Cutting benzo[c]phenanthrene into fragments: lower bounds in the Hubbard model

The molecule is C₁₈H₁₂, with the SMILES c1ccc2c(c1)ccc1ccc3ccccc3c12. Its 18 carbons, numbered in that order, have one π orbital each, and the 21 bonds are 1–2–3–4–5–6, 7–8–…–18, 1–6, 4–18, 5–7, 9–18 and 12–17. The Hamiltonian is H = −t Σ hᵢⱼ + U Σ nᵢ↑nᵢ↓, where hᵢⱼ = Σσ (c†ᵢσ cⱼσ + h.c.) hops along a bond. Here t = 1 and U = 3, so energies are in units of t.

We bound E₀, the lowest energy of this finite lattice model with 18 π electrons, using interacting pieces of at most six atoms.

Bounds are rounded outwards (lower ones down, upper ones up, after a tiny safety margin that can shift even round values), unless marked “about”. Gaps and percentages come from the printed numbers.

From above, the best determinant found, which breaks spin symmetry with |n↑ − n↓| up to 0.59, gives −12.253 and a matrix-product state of bond dimension 200 gives E₀ ≤ −14.306, with a hopping energy of −22.5. For a lower bound, put xᵢ = nᵢ − 1 and qᵢ = xᵢ²/2. Since Σxᵢ = 0, the on-site terms equal 3Σqᵢ. If H is cut into pieces, E₀ is at least the sum of their lowest eigenvalues, each taken over all electron numbers N and spins S (Anderson's bound).

Start with the bonds. Each term is shared equally among those of the 21 pieces that contain it. Like pieces share a row.

piece | how many | N, S | energy ≥
−h₁₂ + (3/2)(q₁ + q₂) | 8 | 2, 0 | −1.3861
−h₃₄ + (3/2)q₃ + q₄ | 8 | 2, 0 | −1.4704
−h₄₅ + q₄ + q₅ | 5 | 2, 0 | −1.5616

So E₀ ≥ −8×1.3861 − 8×1.4704 − 5×1.5616 = −30.6600. The pieces' ground states disagree: ⟨q₄⟩ is 0.175 in {3, 4} but 0.189 in {4, 18} (the symmetry-averaged trial state has 0.167). Moving a little of a term to the piece where it contributes the higher energy raises the sum.

The next table tunes the shares, then adds a free-electron piece that spans the whole graph (its minimum is −Σ|one-electron levels|), and then lets overlapping pieces trade terms Sᵢ·Sⱼ, xᵢxⱼ and longer hops that cancel in the sum.

pieces | how many | atoms in each | equal | tuned | free piece | trades | gap/hopping energy | seconds
bonds | 21 | 2 | −30.66 | −30.62 | −21.93 | −21.93 | 34% | 2.0
stars (an atom and its neighbours) | 18 | 3–4 | −18.71 | −16.84 | −16.84 | −16.81 | 11% | 3.1
connected triples | 30 | 3 | −20.57 | −19.12 | −18.13 | −18.10 | 17% | 4.8
hexagons | 4 | 6 | −17.60 | −17.57 | −16.77 | −16.59 | 10% | 4.4
connected sets of four | 50 | 4 | −20.63 | −16.56 | −16.55 | −15.83 | 6.8% | 25
bonds with all their neighbours | 21 | 4–6 | −18.56 | −16.33 | −16.33 | −15.42 | 5.0% | 51

For the bonds with all their neighbours, the three steps remove 52%, 0% and 21% of the equal shares' gap. The connected sets of four end above the hexagons, although the latter have up to six atoms. Without the free piece, the tuned bonds do worse than simply dropping U, which gives about −25.19.

Here is a whole certificate on the bonds with all their neighbours, with the shares from the column “tuned” rounded. Five pieces are left with no terms. Copies are images under the twofold symmetry of H. A piece's slack is its mean in the symmetry-averaged trial state less its bound.

piece | copies | N, S | energy ≥ | slack
−0.5h₁₂ − 0.75h₂₃ − 0.15h₃₄ + 0.5q₁ + 2.15q₂ + 1.5q₃ − 0.2q₄ | 2 | 3, 1/2 or 5, 1/2 | −1.197 | 0.131
−0.5h₁₂ − 0.8h₁₆ − 0.2h₅₆ + 2.35q₁ + 0.6q₂ − 0.2q₅ + 1.8q₆ | 2 | 4, 0 | −1.220 | 0.126
−0.2h₁₆ − 0.15(h₄₅ + h₅₇) − 0.35h₅₆ + 0.15q₁ − 0.05q₄ + 0.9(q₅ + q₆) + 0.1q₇ | 2 | 5, 1/2 | −0.674 | 0.086
−0.25(h₂₃ + h₄,₁₈) − 0.5h₃₄ − 0.2h₄₅ + 0.25q₂ + 1.3q₃ + 1.45q₄ + 0.05q₁₈ | 2 | 5, 1/2 | −0.902 | 0.128
0.05(q₄ + q₅) | 2 | 2, 0 or 2, 1 | −0.001 | 0.018
−0.35h₃₄ − 0.25(h₄₅ + h₉,₁₈) − 0.55h₄,₁₈ − 0.2h₁₇,₁₈ + 0.2q₃ + 1.85q₄ − 0.05q₅ + 1.45q₁₈ | 2 | tie, 4 to 8 electrons | −1.159 | 0.185
−0.4h₄₅ − 0.45h₅₆ − 0.85h₅₇ − 0.5h₇₈ − 0.1q₄ + 2.3q₅ + 0.3q₆ + 2.35q₇ + 0.5q₈ | 2 | 5, 1/2 | −1.702 | 0.208
−0.5h₇₈ − 0.7h₈₉ − 0.3h₉,₁₀ − 0.25h₉,₁₈ + 0.55q₇ + 2.35q₈ + 1.5q₉ + 0.15q₁₀ | 2 | 5, 1/2 | −1.352 | 0.173

So E₀ ≥ −2×1.197 − 2×1.220 − 2×0.674 − 2×0.902 − 2×0.001 − 2×1.159 − 2×1.702 − 2×1.352 = −16.414. The slacks of all copies add up to 2.110, which is this certificate's gap up to rounding, and 20% of that lies in the piece on {4, 5, 6, 7, 8} and its image. The best entry in the table of all the cuts gives −15.42 ≤ E₀ ≤ −14.306.